A particle in a polyiamond of 20 triangles

▲A ▼B ▲C ▼D ▲E ·· ▲F ··
▼G ▲H ▼I ▲J ▼K ▲L ▼M ··
·· ▼N ▲O ▼P ▲Q ▼R ▲S ▼T

These equilateral triangles of side 1 are joined along their common edges. Bound the lowest eigenvalue λ₁ of the continuum −∇² with hard walls. Where is the particle?

Bounds are rounded outwards (lower ones down, upper ones up), and the tabulated levels μ are rounded down. Gaps come from the printed bounds.

The area is 5√3, so Faber–Krahn gives λ₁ ≥ 2.097. Along the three lattice directions, chord lengths ℓ are at most (4, 3, 3) in H, I, J, K, L, N, O, P, Q and R; (3, 3, 3) in C, D and E; (4, 3, 2) in G. Each chord costs at least π²/ℓ², |∇ψ|² is 2/3 of the three squared derivatives' sum, and no triangle, listed or not, has a smaller Σ1/ℓ² than the first, so λ₁ ≥ (2π²/3)(1/16 + 1/9 + 1/9) ≥ 1.873.

Crouzeix–Raviart functions are linear on each triangle and match only at edge midpoints. Their lowest level μ obeys μu = 16u − 4s, where s sums u over the other edges of an edge's two triangles. By Collatz–Wielandt, the largest s/u for any positive u on the 23 inner edges bounds μ from below:

edge | u | s | s/u ≤
AB | 14 | 14 + 33 = 47 | 3.358
AG | 14 | 14 + 33 = 47 | 3.358
BC | 33 | 14 + 35 + 61 = 110 | 3.334
CD | 35 | 33 + 61 + 24 = 118 | 3.372
CI | 61 | 33 + 35 + 61 + 78 = 207 | 3.394
DE | 24 | 35 + 46 = 81 | 3.375
EK | 46 | 24 + 74 + 58 = 156 | 3.392
FM | 10 | 33 | 3.300
GH | 33 | 14 + 61 + 35 = 110 | 3.334
HI | 61 | 61 + 33 + 35 + 78 = 207 | 3.394
HN | 35 | 33 + 61 + 23 = 117 | 3.343
IJ | 78 | 61 + 61 + 74 + 69 = 265 | 3.398
JK | 74 | 46 + 78 + 69 + 58 = 251 | 3.392
JP | 69 | 78 + 74 + 40 + 42 = 234 | 3.392
KL | 58 | 46 + 74 + 33 + 44 = 197 | 3.397
LM | 33 | 10 + 58 + 44 = 112 | 3.394
LR | 44 | 58 + 33 + 33 + 25 = 149 | 3.387
NO | 23 | 35 + 40 = 75 | 3.261
OP | 40 | 69 + 23 + 42 = 134 | 3.350
PQ | 42 | 69 + 40 + 33 = 142 | 3.381
QR | 33 | 44 + 42 + 25 = 111 | 3.364
RS | 25 | 44 + 33 + 8 = 85 | 3.400
ST | 8 | 25 | 3.125

So μ ≥ 16 − 4×17/5 = 12/5, from RS. Liu's bound 1/λ₁ ≤ 1/μ + (0.1893h)² allows for what such functions miss on triangles of side h. With h = 1 it gives λ₁ ≥ 2.209. From above, take a continuous piecewise linear ψ with these values on the lattice with h = 1/2, where dots lie on the wall:

     ·   ·   ·   ·   ·       ·
   ·   5   9  10   7   ·   ·   ·
 ·   5  12  17  16  10   ·   1   ·
   ·   9  17  20  18  11   4   ·
     ·  10  16  17  14   8   ·   ·   ·
       ·   7  10  10   7   3   1   ·
         ·   ·   ·   ·   ·   ·   ·

With Σψ² = 3514 and Σψψ′ = 8812 over neighbouring pairs, λ₁ ≤ 32(10542 − 8812)/(10542 + 8812) ≤ 2.861. On finer meshes, the same two methods give:

h | edges | μ | lower | upper | gap/upper | time
1/2 | 106 | 2.6045 | 2.545 | 2.853 | 11% | 30 ms
1/4 | 452 | 2.658 | 2.642 | 2.742 | 3.6% | 30 ms
1/8 | 1864 | 2.6779 | 2.673 | 2.708 | 1.3% | 70 ms
1/16 | 7568 | 2.6855 | 2.684 | 2.697 | 0.48% | 0.6 s (also bounding λ₂ to λ₅)

Given λ₂ ≥ 5.52 from the last mesh, Lehmann–Goerisch with 1529 quartic functions narrows this to 2.690653 ≤ λ₁ ≤ 2.690701.

From the largest down, the probabilities in the best trial state, and in brackets those of the Crouzeix–Raviart eigenvector at h = 1 (both uncertified), are J 19.5% (19.0%), I 17.6% (15.5%), K 10.8% (12.9%), P 9.5% (9.3%), C 8.2% (6.8%), H 8.1% (6.7%), L 4.3% (7.5%), E 3.1% (3.2%), R 2.9% (4.2%), D 2.8% (2.0%), O 2.8% (2.3%), N 2.7% (1.8%) and the other eight together 7.7% (8.8%).